Ising model on the hcp lattice, with J₁, J₁′, J₂, J₄′ and J₅

The infinite hcp lattice consists of the integer points (x, y, z) with x − y ≡ 0 mod 3 for even z and x − y ≡ 1 mod 3 for odd z, with metric R² = x² + xy + y² + 2z². Each site has a spin σ = ±1, and H = Σ J σᵢσⱼ, counting each pair once, with couplings labelled by symmetry class.

class | R² | example | pairs per site
1 | 3 | (0,0,0) to (1,1,0), Δz = 0 | 3
1′ | 3 | (0,0,0) to (1,0,1), Δz = ±1 | 3
2 | 6 | (0,0,0) to (0,2,1) | 3
4′ | 9 | (0,0,0) to (3,0,0), Δz = 0 | 3
5 | 11 | (0,0,0) to (1,1,2) | 6

Bound the ground-state energy per site, E₀, for (J₁, J₁′, J₂, J₄′, J₅) = (10, 7, 2, 1, 2), (12, −9, −1, −2, 2), (3, −2, 1, 1, −1) and (5, 4, 3, −3, 5).

With spatial averages C = ⟨σᵢσⱼ⟩, the energy per site is E = 3J₁C₁ + 3J₁′C₁′ + 3J₂C₂ + 3J₄′C₄′ + 6J₅C₅. An inequality that holds in every state of a small cluster can be averaged over all the cluster's symmetry images. That makes it a linear constraint on these moments in any configuration, periodic or not. Below, a, b, c, … are the values on a cluster's sites, in order, and brackets give the classes of their pairs. Each step adds a constraint that the last optimum violates, and minimizes E again. The steps were picked from a wider search, with the final certificate known.

For (10, 7, 2, 1, 2), E = 30C₁ + 21C₁′ + 6C₂ + 3C₄′ + 12C₅. Term by term, E ≥ −72 at the moments (C₁, C₁′, C₂, C₄′, C₅) = (−1, −1, −1, −1, −1).
On the equilateral triangle a (0,0,0), b (1,1,0), c (1,0,1) [ab in class 1; ac, bc in 1′], ⟨(a+b+c)²⟩ = 3 + 2C₁ + 4C₁′ ≥ 1, as the sum is odd, so L₁ = 1 + C₁ + 2C₁′ ≥ 0. It was −2 at the last optimum; now linear programming gives E ≥ −51 at (−1, 0, −1, −1, −1).
On the equilateral triangle a (0,0,0), b (1,1,0), c (−1,2,0) [all pairs in class 1], (a+b+c)² ≥ 1 gives L₂ = 1 + 3C₁ ≥ 0. It was −2; now E ≥ −38 at (−1/3, −1/3, −1, −1, −1).
On (0,0,0), (−1,2,0), (1,1,2) [ab in 1; ac, bc in 5], (a+b+c)² ≥ 1 gives L₃ = 1 + C₁ + 2C₅ ≥ 0. It was −4/3; now E ≥ −30 at (−1/3, −1/3, −1, −1, −1/3).
On (0,0,0), (1,1,0), (0,2,1) [ab in 1; bc in 1′; ac in 2], (a+b+c)² ≥ 1 gives L₄ = 1 + C₁ + C₁′ + C₂ ≥ 0. It was −2/3; now E ≥ −26 at (−1/3, −1/3, −1/3, −1, −1/3).
On (0,0,0), (3,0,0), (0,3,0) [all pairs in class 4′], (a+b+c)² ≥ 1 gives L₅ = 1 + 3C₄′ ≥ 0. It was −2; now E ≥ −24 at (−1/3, −1/3, −1/3, −1/3, −1/3).
On a (0,0,0), b (1,1,0), c (−1,2,0), d (1,0,1), e (0,2,1) [ab, ac, bc, de in 1; ad, bd, be, ce in 1′; ae, cd in 2], ⟨(a+b+c+d+e)²⟩ = 5 + 8C₁ + 8C₁′ + 4C₂ ≥ 1, so L₆ = 1 + 2C₁ + 2C₁′ + C₂ ≥ 0. It was −2/3; now E ≥ −20 at (−1/3, −1/3, 1/3, −1/3, −1/3).
On a (2,−1,0), b (0,0,0), c (3,0,0), d (1,1,0), e (1,0,1) [ab, ac, ad, bd, cd in 1; ae, be, de in 1′; ce in 2; bc in 4′], ⟨(a+b+c+d+e)²⟩ = 5 + 10C₁ + 6C₁′ + 2C₂ + 2C₄′ ≥ 1, so L₇ = 2 + 5C₁ + 3C₁′ + C₂ + C₄′ ≥ 0. It was −2/3; now E ≥ −18 at (−1/3, −1/3, 1/3, 1/3, −1/3).
The certificate is E + 18 = 3L₁ + 6L₃ + 3L₆ + 3L₇, in which no term is negative. From above, a search of periodic cells suggests σ = −1 only where y + 2z ≡ 0, 1 mod 4 (8-site cell). Per cell 16 of 24, 16 of 24, 8 of 24, 8 of 24 and 32 of 48 pairs are antiparallel, which matches the optimum, so E₀ = −18.
Relative to the ordering energy (a uniformly random configuration’s energy minus this one’s), 18, the gap went 300%, 183%, 111%, 67%, 44%, 33%, 11%, 0, and dropping one constraint reopens it to 17% (L₁), 44% (L₃), 11% (L₆) or 11% (L₇). For general couplings the multipliers are (3J₁′ − 6J₂ − 3J₄′)/2 on L₁, (2J₁ − J₁′ − 2J₂ − 5J₄′ − 2J₅)/2 on L₂, 3J₅ on L₃, 3J₂ − 3J₄′ on L₆ and 3J₄′ on L₇. Varying J₁′ alone, the proof holds for 5 ≤ J₁′ ≤ 7. Below 5 the structure is beaten by σ = −1 only where x + y + z ≡ 0 mod 2 (4-site cell), with moments (−1/3, 1/3, −1, −1/3, −1/3).

For (12, −9, −1, −2, 2), E = 36C₁ − 27C₁′ − 3C₂ − 6C₄′ + 12C₅. With L₁ to L₇, E ≥ −52 at (−1/3, 1, 1, 1, −1/3).
On the sites of L₁, (a+b−c)² ≥ 1 gives L₈ = 1 + C₁ − 2C₁′ ≥ 0. It was −4/3; now E ≥ −34 at (−1/3, 1/3, 1, 1, −1/3).
On the sites of L₄, (a+b−c)² ≥ 1 gives L₉ = 1 + C₁ − C₁′ − C₂ ≥ 0. It was −2/3; now E ≥ −32 at (−1/3, 1/3, 1/3, 1, −1/3).
On the sites of L₆, ⟨(a+b+c−d−e)²⟩ = 5 + 8C₁ − 8C₁′ − 4C₂ ≥ 1, so L₁₀ = 1 + 2C₁ − 2C₁′ − C₂ ≥ 0. It was −2/3; now E ≥ −30 at (−1/3, 1/3, −1/3, 1, −1/3).
On (0,0,0), (3,0,0), (1,0,1) [ac in 1′; bc in 2; ab in 4′], (b+c−a)² ≥ 1 gives L₁₁ = 1 − C₁′ + C₂ − C₄′ ≥ 0. It was −2/3; now E ≥ −26 at (−1/3, 1/3, −1/3, 1/3, −1/3).
The certificate is E + 26 = (7/2)L₂ + 6L₃ + (3/2)L₈ + 9L₁₀ + 6L₁₁. Take σ = −1 only where y ≡ 0, 1 mod 4 (8-site cell). Per cell 16 of 24, 8 of 24, 16 of 24, 8 of 24 and 32 of 48 pairs are antiparallel, which matches the optimum, so E₀ = −26.
Relative to the ordering energy, 26, the gap went 100%, 31%, 23%, 15%, 0, and dropping one constraint reopens it to 6.7% (L₂), 31% (L₃), 2.6% (L₈), 23% (L₁₀) or 15% (L₁₁). As C₂ = −1/3 + (1/3)L₂ + L₈ − L₁₀, any configuration within ε of E₀ has −1/3 − (1/9)ε ≤ C₂ ≤ −1/3 + (2/3)ε.

For (3, −2, 1, 1, −1), E = 9C₁ − 6C₁′ + 3C₂ + 3C₄′ − 6C₅. With L₁ to L₁₁, E ≥ −15 at (−1/3, 1/3, −1, −1/3, 1).
On the sites of L₃, (a+b−c)² ≥ 1 gives L₁₂ = 1 + C₁ − 2C₅ ≥ 0. It was −4/3; now E ≥ −11 at (−1/3, 1/3, −1, −1/3, 1/3).
On (0,2,−1), (0,0,0), (1,0,1) [bc in 1′; ab in 2; ac in 5], (a+b−c)² ≥ 1 gives L₁₃ = 1 − C₁′ + C₂ − C₅ ≥ 0. It was −2/3; now E ≥ −9 at (−1/3, 1/3, −1/3, −1/3, 1/3).
On a (1,0,−1), b (2,−1,0), c (0,0,0), d (2,1,1), e (0,2,1) [bc, de in 1; ab, ac in 1′; bd, ce in 2; be, cd in a further class 4, with R² = 9; ad, ae in 5], ⟨(b+c+d+e−a)²⟩ = 5 + 4C₁ − 4C₁′ + 4C₂ − 4C₅ + 4C₄ ≥ 1, so 1 + C₁ − C₁′ + C₂ − C₅ + C₄ ≥ 0. On a (0,0,0), b (1,1,0), c (0,3,0), d (1,0,1), e (−1,2,2) [ab, bc in 1; ad, bd in 1′; de in 2; cd in 4; ac in 4′; ae, be, ce in 5], ⟨(a+b+c−d−e)²⟩ = 5 + 4C₁ − 4C₁′ + 2C₂ + 2C₄′ − 6C₅ − 2C₄ ≥ 1, so 2 + 2C₁ − 2C₁′ + C₂ + C₄′ − 3C₅ − C₄ ≥ 0. Adding these two cancels C₄ and leaves L₁₄ = 3 + 3C₁ − 3C₁′ + 2C₂ + C₄′ − 4C₅ ≥ 0. It was −4/3; now E ≥ −7 at (−1/3, 1/3, −1, −1/3, −1/3).
The certificate is E + 7 = (5/4)L₂ + (1/2)L₅ + (3/4)L₈ + (3/2)L₁₄. Take σ = −1 only where x + y + z ≡ 0 mod 2 (4-site cell). Per cell 8 of 12, 4 of 12, 12 of 12, 8 of 12 and 16 of 24 pairs are antiparallel, which matches the optimum, so E₀ = −7.
Relative to the ordering energy, 7, the gap went 114%, 57%, 29%, 0, and dropping one constraint reopens it to 4.8% (L₂), 14% (L₅), 4.1% (L₈) or 29% (L₁₄). The simpler choice of σ = +1 everywhere has moments (1, 1, 1, 1, 1), so the certificate's nonzero terms are L₂ = 4, L₅ = 4 and L₁₄ = 2, and it lies (5/4)·4 + (1/2)·4 + (3/2)·2 = 10 above the lower bound.

For (5, 4, 3, −3, 5), E = 15C₁ + 12C₁′ + 9C₂ − 9C₄′ + 30C₅. With L₁ to L₁₄, E ≥ −45 at (1, −1, −1, 1, −1).
On (0,0,0), (1,0,1), (1,1,2) [ab, bc in 1′; ac in 5], (a+b+c)² ≥ 1 gives L₁₅ = 1 + 2C₁′ + C₅ ≥ 0. It was −2; now E ≥ −327/11 at (−1/11, −3/11, −3/11, 1, −5/11).
On a (1,0,−1), b (0,0,0), c (1,1,0), d (−1,1,1), e (0,2,1) [bc, de in 1; ab, ac, bd, ce in 1′; be, cd in 2; ad, ae in 5], ⟨(a+b+c+d+e)²⟩ = 5 + 4C₁ + 8C₁′ + 4C₂ + 4C₅ ≥ 1, so L₁₆ = 1 + C₁ + 2C₁′ + C₂ + C₅ ≥ 0. It was −4/11; now E ≥ −141/5 at (1/5, −1/5, −1/5, 1, −3/5).
On a (1,0,−1), b (0,0,0), c (1,1,0), d (−1,2,0), e (1,0,1), f (−1,1,1), g (0,2,1), k (0,0,2), l (1,1,2), m (−1,2,2), o (1,0,3), add these lines, whose means follow the arrows:
  4fg + 2(bc + bd + cd + kl + km + lm) − 2(ef + eg) → 12C₁
  2(bf + cg + df + dg + fk + fm + gl + gm) + ab + ac + be + ce + ek + el + ko + lo → 24C₁′
  2(bg + cf + fl + gk) + ad + de + em + mo → 12C₂
  3(af + ag + fo + go) + 2(bl + bm + ck + cm + dk + dl) → 24C₅
  2(bk + cl + dm) − 3(ae + eo) → 0, in a further class 3, with R² = 8
Over 2¹¹ states the least sum is −16, so L₁₇ = 4 + 3C₁ + 6C₁′ + 3C₂ + 6C₅ ≥ 0. It was −4/5; now E ≥ −79/3 at (−1/3, −1/9, −1/9, 1, −1/3).
The certificate is E + 79/3 = 8L₃ + 2L₁₁ + (7/3)L₁₇ + 7(1 − C₄′). Take σ = −1 only where 2x + 3z ≡ 0, 1, 4 mod 6 (6-site cell). Per cell 12 of 18, 10 of 18, 10 of 18, 0 of 18 and 24 of 36 pairs are antiparallel, which matches the optimum, so E₀ = −79/3.
Relative to the ordering energy, 79/3, the gap went 71%, 13%, 7.1%, 0, and dropping one constraint reopens it to 34% (L₃), 10% (L₁₁) or 7.1% (L₁₇). For general couplings the multipliers are (3J₁ − 2J₁′ − 2J₂ + 3J₅)/2 on L₃, (3J₁ − 3J₅)/2 on L₆, 2J₂ − J₁′ on L₁₁, (2J₁′ + 2J₂ + 3J₅ − 3J₁)/6 on L₁₇ and J₁′ − 2J₂ − 3J₄′ on (1 − C₄′). Varying J₄′ alone, the proof holds for J₄′ ≤ −2/3. Above −2/3 the structure is beaten by σ = −1 only where x + y + z ≡ 0 mod 2 (4-site cell), with moments (−1/3, 1/3, −1, −1/3, −1/3).

The searches whose results were kept took 2 s.